The low levels of an electron and 9 charges in a centred cube

Centre 1 (charge 10) is at the origin; centres 2–9 (charge −1) are 2 from the origin along (±1,±1,±1). They are held fixed. An electron in ℝ³, at distances r₁, …, r₉ from them, has H = −½Δ − 10/r₁ + 1/r₂ + … + 1/r₉ in atomic units. Which levels lie below −0.845, and in what order?

Bounds are rounded outwards (lower ones down, upper ones up). Gaps come from the printed bounds.

The point group Oh makes the sites within {2–9} equivalent. Its 10 symmetry sectors are named here by a function that belongs to each, about the centroid, (s) being the invariant one; (x²−y²) is 2-fold, and (x,y,z) and (xy) are 3-fold. The second level of (s) is called 2(s). One s orbital on each of the 9 sites spans 2×(s), (x,y,z), (xy) and (xyz).

Charge 10 alone has shells at −50, −25/2 and −50/9, and the others add 4.00 at its site. First-order perturbation theory within each shell is uncertified, and its states, described in brackets, needn't resemble the true ones. Matched to each sector's levels by rank, it puts 1(s) (1s) near −46.00, 2(s) (2s) near −8.500, 1(x,y,z) (2p) near −8.500, 1(x²−y²) (3d) near −1.625, 3(s) (3s) near −1.591, 2(x,y,z) (3p) near −1.579 and 1(xy) (3d) near −1.523.

By Birman–Schwinger, the levels below −(1.3)²/2 are as many as the eigenvalues above 1.3 of Σ ZᵢPᵢₙ/n, where Zᵢ is site i's charge and Pᵢₙ projects on its shell n of Sturmians (hydrogen orbitals with exponent 1.3) in the inner product of −½Δ + 0.845. Past shell N, 0 ≤ 1/n ≤ 1/(N+1). The count is largest with 1/(N+1) for the charge 10 and 0 for the negative ones, and smallest the other way round. The larger count is finite once 10/(N+1) < 1.3, from N = 7 on. Interval arithmetic gives these numbers of levels in each sector, and of states in all:
N | (s) | (x,y,z) | (xy) | (x²−y²) | others | states | time
2 | ≥2 | ≥1 | ≥0 | ≥0 | ≥0 | ≥5 | 7 ms
3 | ≥2 | ≥1 | ≥0 | ≥0 | ≥0 | ≥5 | 8 ms
4 | ≥2 | ≥1 | ≥0 | ≥0 | ≥0 | ≥5 | 10 ms
6 | ≥2 | ≥1 | ≥0 | ≥0 | ≥0 | ≥5 | 10 ms
8 | 2–3 | 1–3 | 1 | 1 | 0–1 | 10–20 | 90 ms
12 | 2–3 | 2 | 1 | 1 | 0 | 13–14 | 0.6 s
14 | 3 | 2 | 1 | 1 | 0 | 14 | 1.6 s
So exactly 14 states, not counting spin, lie below −0.845.

Moving the exponent from 1.3 until a count changes encloses each level E.
level | N=4 (90 ms) | N=8 (0.2 s) | N=14 (3.5 s) | functions | last gap/(−E)
1(s) | [−50.1, −35.2] | [−50.0, −41.5] | [−48.4, −44.3] | 271 | 9%
2(s) | [−12.2, −4.9] | [−9.21, −6.78] | [−9.11, −7.68] | 271 | 19%
3(s) | [−3.32, −0.30] | [−2.39, −0.49] | [−1.85, −0.90] | 271 | 106%
1(x,y,z) | [−12.4, −5.4] | [−10.8, −7.5] | [−9.18, −8.25] | 644 | 11%
2(x,y,z) | [−3.72, −0.30] | [−2.36, −0.50] | [−2.23, −1.12] | 644 | 99%
1(xy) | [−4.77, −0.21] | [−3.10, −0.89] | [−2.03, −1.39] | 628 | 46%
1(x²−y²) | [−4.75, −0.30] | [−3.13, −1.17] | [−2.08, −1.52] | 389 | 37%
Of 17 pairs of levels in different sectors, these columns order 10, 10 and 10. N = 14 proves 1(s) < (1(x,y,z), 2(s), overlapping) < (2(x,y,z), 1(x²−y²), 1(xy), 3(s), not fully ordered).

The counts are also what Lehmann's method needs. If (H−λ)(H+0.845) is negative on the span of m independent trial functions of a sector, the top m of its counted levels lie above λ. With Ritz's upper bounds, even-tempered s, p, d and f Gaussians of that symmetry give
1(s) in [−46.0036, −45.9999], 2(s) in [−8.5034, −8.4999] and 3(s) in [−1.636, −1.625] (100 functions, 18 s);
1(x,y,z) in [−8.5023, −8.4998] and 2(x,y,z) in [−1.620, −1.604] (126 functions, 158 s);
1(xy) in [−1.624, −1.531] (116 functions, 144 s);
1(x²−y²) in [−1.710, −1.633] (50 functions, 75 s).
Taking the better of each pair of bounds, 1(s) < (2(s), 1(x,y,z), overlapping) < (1(x²−y²), 3(s), overlapping) < (1(xy), 2(x,y,z), overlapping).

Among the pairs of levels in different sectors that the first-order estimate orders, these bounds confirm 14 and reverse none.

With all lengths times 1.5, N = 14 gives 1(s) in [−50.0, −44.8], 2(s) in [−10.3, −8.8], 1(x,y,z) in [−11.0, −9.3], 1(x²−y²) in [−3.48, −2.75], 3(s) in [−3.15, −2.26], 2(x,y,z) in [−3.40, −2.42] and 1(xy) in [−3.48, −2.73]. These enclosures don't show that any pair changes order.